Casimir bounds for a Heisenberg magnet in a field on a graph of six sites and six bonds

Site i has spin sᵢ and spin vector Sᵢ (ħ = 1). Enclose the lowest eigenvalue E₀ of
  H = S₁·S₂ + S₂·S₃ + S₂·S₄ + S₂·S₅ + S₄·S₆ + S₅·S₆ − 2Σᵢ Sᵢᶻ, with spin 1/2 on sites 1, 2, 3, 4 and 5; 3/2 on site 6

Giving each term its own lowest eigenvalue, E₀ ≥ −27/2. Larger blocks can do better, and the addition of angular momenta solves some of them.

If the spins of two groups of sites add up to p ≥ q, the scalar product of their spin vectors is at least −q(p + 1). Two groups of sites whose spins add up to p and q have, at total spin S, a scalar product of at least [S(S+1) − p(p+1) − q(q+1)]/2. When a block's field μ equals one of its allowed values of S, S(S+1)/2 − μS is least there. Allowing single bonds to take shares of the field, write H as the sum of the left sides in
  2(−S₁ᶻ) ≥ −1
  −S₃ᶻ ≥ −1/2
  −S₄ᶻ ≥ −1/2
  S₁·S₂ ≥ −(1/2)·(3/2) = −3/4
  S₂·S₃ − (S₂ + S₃)ᶻ ≥ (2 − 2·(3/4))/2 − 1 = −3/4
  S₂·S₄ ≥ −3/4
  S₂·S₅ − (S₂ + S₅)ᶻ ≥ −3/4
  (1/2)S₄·S₆ ≥ −(1/2)·(1/2)·(5/2) = −5/8
  (1/2)[S₄·S₆ − 2(S₄ + S₆)ᶻ] ≥ (1/2)[(6 − 3/4 − 15/4)/2 − 4] = −13/8
  (1/2)S₅·S₆ ≥ −5/8
  (1/2)[S₅·S₆ − 2(S₅ + S₆)ᶻ] ≥ −13/8
The shared terms add up: −1 − 1 = −2 for S₃ᶻ, S₂ᶻ; −1 − (1/2)·2 = −2 for S₄ᶻ, S₅ᶻ; 1/2 + 1/2 = 1 for S₄·S₆, S₅·S₆; −(1/2)·2 − (1/2)·2 = −2 for S₆ᶻ. So E₀ ≥ −19/2 = −9.5.

Allowing stars (a site with some of its neighbours), write H as the sum of the left sides in
  (1/2)(−S₁ᶻ) ≥ −1/4
  (1/2)(−S₃ᶻ) ≥ −1/4
  (1/4)[S₂·S₄ − (S₂ + S₄)ᶻ] ≥ (1/4)[(2 − 2·(3/4))/2 − 1] = −3/16
  (1/4)[S₂·S₅ − (S₂ + S₅)ᶻ] ≥ −3/16
  (1/8)[S₄·S₆ − 2(S₄ + S₆)ᶻ] ≥ (1/8)[(6 − 3/4 − 15/4)/2 − 4] = −13/32
  (1/8)[S₅·S₆ − 2(S₅ + S₆)ᶻ] ≥ −13/32
  S₂·(S₁ + S₃) − (3/2)(S₁ + S₂ + S₃)ᶻ ≥ (15/4 − 3/4 − 2)/2 − 9/4 = −7/4
  (3/4)S₂·(S₄ + S₅) ≥ −(3/4)·(1/2)·2 = −3/4
  (11/16)[S₆·(S₄ + S₅) − (3/2)(S₄ + S₅ + S₆)ᶻ] ≥ (11/16)[(15/4 − 15/4 − 2)/2 − 9/4] = −143/64
  (3/16)[S₆·(S₄ + S₅) − (5/2)(S₄ + S₅ + S₆)ᶻ] ≥ (3/16)[(35/4 − 15/4 − 2)/2 − 25/4] = −57/64
Here −1/2 − 1·(3/2) = −2 for S₁ᶻ, S₃ᶻ; 1/4 + 3/4 = 1 for S₂·S₄, S₂·S₅; −1/4 − 1/4 − 1·(3/2) = −2 for S₂ᶻ; −1/4 − (1/8)·2 − (11/16)·(3/2) − (3/16)·(5/2) = −2 for S₄ᶻ, S₅ᶻ; 1/8 + 11/16 + 3/16 = 1 for S₄·S₆, S₅·S₆; −(1/8)·2 − (1/8)·2 − (11/16)·(3/2) − (3/16)·(5/2) = −2 for S₆ᶻ. So E₀ ≥ −117/16 = −7.3125.

Allowing bipartite blocks (two groups with every bond between them), write H as the sum of the left sides in
  (1/2)(−S₁ᶻ) ≥ −1/4
  (1/2)(−S₃ᶻ) ≥ −1/4
  S₂·(S₁ + S₃) − (3/2)(S₁ + S₂ + S₃)ᶻ ≥ −7/4
  (3/4)S₂·(S₄ + S₅) ≥ −3/4
  (3/8)[S₆·(S₄ + S₅) − (3/2)(S₄ + S₅ + S₆)ᶻ] ≥ (3/8)[(15/4 − 15/4 − 2)/2 − 9/4] = −39/32
  (3/8)[S₆·(S₄ + S₅) − (5/2)(S₄ + S₅ + S₆)ᶻ] ≥ (3/8)[(35/4 − 15/4 − 2)/2 − 25/4] = −57/32
  (1/4)[(S₂ + S₆)·(S₄ + S₅) − 2(S₂ + S₄ + S₅ + S₆)ᶻ] ≥ (1/4)[(6 − 6 − 2)/2 − 4] = −5/4
Here −1/2 − 1·(3/2) = −2 for S₁ᶻ, S₃ᶻ; −1·(3/2) − (1/4)·2 = −2 for S₂ᶻ; 3/4 + 1/4 = 1 for S₂·S₄, S₂·S₅; 3/8 + 3/8 + 1/4 = 1 for S₄·S₆, S₅·S₆; −(3/8)·(3/2) − (3/8)·(5/2) − (1/4)·2 = −2 for S₆ᶻ, S₄ᶻ, S₅ᶻ. So E₀ ≥ −29/4 = −7.25.

For an upper bound, take the state with
  S₂ + S₆ (spin 2) and S₄ + S₅ (spin 1) coupled to spin 1 up, with scalar product −3 and ⟨S₂ᶻ⟩ = 3/8, ⟨S₄ᶻ⟩ = ⟨S₅ᶻ⟩ = −1/4, ⟨S₆ᶻ⟩ = 9/8
  S₁ᶻ = S₃ᶻ = 1/2
In a group of sites at its largest spin p, Sᵢ acts as sᵢ/p times the group's spin, and an inner bond gives sᵢsⱼ. The moments follow from a rule: if spins p and q are coupled to total spin S with Sᶻ = S, the first has the mean z component [S(S+1) + p(p+1) − q(q+1)]/(2S + 2). A bond between separate factors of the state gives ⟨Sᵢᶻ⟩⟨Sⱼᶻ⟩. This gives ⟨H⟩ = (1/2)·(3/8) + (3/8)·(1/2) − 3/8 − 3/8 − 9/8 − 9/8 − 2·2 = −53/8 = −6.625.

Hence −7.25 ≤ E₀ ≤ −6.625, a gap of 9.4% of the trial energy's depth below the spectrum's mean (at 0). Numerically (uncertified) E₀ ≈ −6.8004, so the lower bound has 72% of the slack.